Glauber dynamics of the hard-core gas on the Lieb lattice

Every site of the Lieb lattice (each corner site has 4 neighbours; each edge site has 2 neighbours) has a particle (●) or none (○). A configuration's weight has a factor 0 per bond with both ends occupied, 1/2 per particle on corner sites and 3 per particle on edge sites. At rate 1 each site is redrawn given the rest. Bound the generator's least nonzero decay rate Δ, for all large periodic systems whose sides are multiples of 6 cells.

All bounds and ranges are rounded outwards (lower limits down, upper ones up). The percentage width comes from the printed bounds.

Dobrushin's bound. A one-site difference between two coupled copies heals at rate 1. It spreads to a neighbour no faster than its influence, the total variation by which it changes that neighbour's law. So Δ ≥ 1 − Σ influence. Throughout, outside neighbours are treated as independent, even if shared or adjacent, which only adds cases. A site's law, as one neighbour (the partner) changes, with one row for each value of its odds:
other neighbours | odds ●:○ without the partner | P(●) if the partner is ●, ○ | influence
corner site:
●●● | 0:1 | 0, 0 | 0
○○○ | 1:2 | 0, 1/3 | 1/3
edge site:
● | 0:1 | 0, 0 | 0
○ | 3:1 | 0, 3/4 | 3/4
Here weighting corner and edge sites 2:1 multiplies each term by the neighbour's weight over the site's, and 1 − max(2·3/4, 4·1/3) is −1/2, so it fails.

Pairs. Minus the generator is a sum H of projectors hₓ = 1 − (conditional average over site x), which commute unless adjacent, so H² ≥ H + Σ{h,h′} over bonds. Also {h,h′} ≥ −c(th + h′/t) for any t > 0, with c the two sites' maximal correlation given the rest. The largest distinct values:
their odds without each other | joint weights | c²
1:2, 3:1 | [[0,1], [6,2]] | 6²/(1·8·6·3) = 1/4
So c ≤ 1/2. Then weighting corner and edge sites 7:5 multiplies each term by the neighbour's weight over the site's, and 1 − max((20/7)·1/2, (14/5)·1/2) is −3/7, so it fails.

Clusters. A semidefinite program shares the products in H² among the bonds and the connected sets of k sites, so that each set's Σb{h,h′} + Σah is ≥ 0 for every boundary. Then Δ ≥ 1 − Σa, summed over the sets that contain a site.
k | shapes | boundary cases | Δ ≥ (each a constant) | Δ ≥ (each a depends on the neighbours) | unknowns in the latter | seconds
2 | 1 | 3 | fails (≈ −0.41) | fails (≈ −0.41) | 2 | 0.01
3 | 2 | 11 | none | none | 10 | 0.02
4 | 2 | 18 | 0.188 | 0.188 | 16 | 0.04
5 | 4 | 36 | 0.321 | 0.321 | 35 | 0.1
Without the positive products of non-neighbours, k = 5 gives none.

Upper bound. Δ ≤ ⟨H²⟩/⟨H⟩ for any test function. Take Σεₓuₓ, with u = 1, 0 on ●, ○ and ε alternating in sign, of size 4:1 on corner and edge sites. With dₓ = hₓuₓ, the ratio is 1 + 2Σ_bonds Re(ε*ε′)⟨dd′⟩/Σ_sites |ε|²⟨d²⟩. Each average lies between its extremes over all boundary conditions of a surrounding patch:
patch | ⟨d²⟩ corner | ⟨d²⟩ edge | ⟨dd′⟩ | Δ ≤
6 sites (0.01 s) | 0.0012 to 0.0953 | 0.142 to 0.188 | 0.0008 to 0.0556 | 0.987
10 sites (0.02 s) | 0.00129 to 0.00409 | 0.157 to 0.187 | 0.0008 to 0.02 | 0.942
14 sites (0.03 s) | 0.0013 to 0.00409 | 0.184 to 0.187 | 0.00096 to 0.0023 | 0.931
20 sites (0.6 s) | 0.00132 to 0.00409 | 0.1863 to 0.1868 | 0.00097 to 0.00157 | 0.930
Per cell, the last is 1 + (−32·0.00097)/(16·0.00409 + 2·0.1868). So 0.321 ≤ Δ ≤ 0.930, a width of 65% of the upper bound.